A ground-state bootstrap for a spin-½ chain of period two with XXZ, XIZ and ZX terms

Each cell n ∈ ℤ has two spins ½, with Pauli matrices (Xₙ, Yₙ, Zₙ) and (X′ₙ, Y′ₙ, Z′ₙ), and

H = Σₙ [X′ₙXₙ₊₁Z′ₙ₊₁ − XₙZₙ₊₁ + 0.5 Z′ₙXₙ₊₁].

Without a trial state, bound ⟨X′ₙXₙ₊₁Z′ₙ₊₁⟩ and the energy per cell, e, in every translation-invariant ground state.

Bounds are rounded outwards (lower ones down, upper ones up). Widths and percentages come from the printed bounds.

A ground state is stationary and no local operator A can lower its energy, so ⟨[H, A]⟩ = 0 and ⟨A†[H, A]⟩ ≥ 0. For example,

[H, Xₙ] = 2i(−Xₙ₋₁Yₙ),
[H, Zₙ] = 2i(−0.5Z′ₙ₋₁Yₙ + YₙZₙ₊₁ − X′ₙ₋₁YₙZ′ₙ),
[H, X′ₙ] = 2i(0.5Y′ₙXₙ₊₁ + X′ₙ₋₁XₙY′ₙ),
[H, Z′ₙ] = 2i(−Y′ₙXₙ₊₁Z′ₙ₊₁).

A semidefinite program over locally translation-invariant density matrices on five spins (ordered 1, 1′, 2, …) gives only ⟨X′ₙXₙ₊₁Z′ₙ₊₁⟩ ≥ −1. Each line adds one equation, or the real part of one inequality, rescaled and with its strings translated to the origin. It was picked for its gain and brevity, from up to 12 violated ones tried at that step. Its value at the previous optimum and the program's new bound follow. Any last steps that gained almost nothing are left out.
- A = Y₂ − 3iZ′₁Z₂: ⟨5Z′₁X₂ − 11X₁Z₂ − 6Z′₁Z₃ + X′₁X₂Z′₂⟩ ≤ −3 (was −1.00), and now ⟨X′ₙXₙ₊₁Z′ₙ₊₁⟩ ≥ −0.994.
- A = X₁Z′₁Y₂: ⟨2Z′₁X₂ + X₁Z₂ − 2X₁Z′₁Z₂Z₃ − 2X₁Y₂Z′₂Y₃⟩ = 0 (was −1.93), and now ⟨X′ₙXₙ₊₁Z′ₙ₊₁⟩ ≥ −0.989.

Starting afresh from ⟨X′ₙXₙ₊₁Z′ₙ₊₁⟩ ≤ 1:
- A = Z′₁: ⟨X′₁X₂Z′₂⟩ ≤ 0 (was 1.00), and now ⟨X′ₙXₙ₊₁Z′ₙ₊₁⟩ ≤ 0.001.

Starting afresh from e ≤ 1.501:
- A = Y′₁ + 3iX′₁X₂: ⟨5Z′₁X₂ − 9X₁Z₂ + 11X′₁X₂Z′₂ + 6X′₁X₂X₃⟩ ≤ −3 (was 16.33), and now e ≤ 0.286.
- A = 3Y₂ − iZ′₁Z₂: ⟨5Z′₁X₂ − 19X₁Z₂ − 6Z′₁Z₃ + 9X′₁X₂Z′₂⟩ ≤ −3 (was 7.07), and now e ≤ 0.223.
- A = X′₁Y₂ + 2Y′₁Z₂: ⟨3X₁Z₂ − 2Z′₁Z₃ − 3X′₁X₂Z′₂ + 2X′₁X₂X₃⟩ ≥ 0 (was −4.50), and now e ≤ −0.028.

The state may be averaged over complex conjugation and over the Pauli strings that commute with H, which settles many equations. With the remaining ones that fit the window (for single strings A within it), and the inequalities of all A on k adjacent spins, the bounds are as follows. Widths are those of e, relative to the estimate |e| ≈ 1.39295 from the trial state below.

spins | k | equations | ⟨X′ₙXₙ₊₁Z′ₙ₊₁⟩ | e | width / |e| | time
4 | 1 | 0 | −1 to 0.001 | −1.501 to 0.001 | 108% | 0.09 s
5 | 2 | 1 | −0.989 to 0.001 | −1.501 to −0.294 | 87% | 0.2 s
6 | 3 | 6 | −0.677 to −0.453 | −1.501 to −1.054 | 32% | 0.3 s
7 | 4 | 18 | −0.605 to −0.476 | −1.4213 to −1.244 | 13% | 2 s

A matrix-product state of bond dimension 32 has ⟨X′ₙXₙ₊₁Z′ₙ₊₁⟩ = −0.5682 and proves e ≤ −1.39295. On seven spins:

conditions | ⟨X′ₙXₙ₊₁Z′ₙ₊₁⟩
equations only | −0.673 to 0.673
equations, k = 1 | −0.671 to 0.001
equations, k = 2 | −0.666 to 0.001
equations, k = 3 | −0.628 to −0.454
equations, k = 4 | −0.605 to −0.476
e ≤ −1.39295 only | −0.665 to −0.506
equations, k = 4, e ≤ −1.39295 | −0.602 to −0.555

On seven spins positivity alone gives e ≥ −1.4427, and commutators raise that to −1.4213, closing about 43% of its gap to −1.39295. Without a trial state, the best bounds are −0.605 ≤ ⟨X′ₙXₙ₊₁Z′ₙ₊₁⟩ ≤ −0.476 and −1.4213 ≤ e ≤ −1.244. They come from the first table's row for seven spins. The programs' certificates are not printed.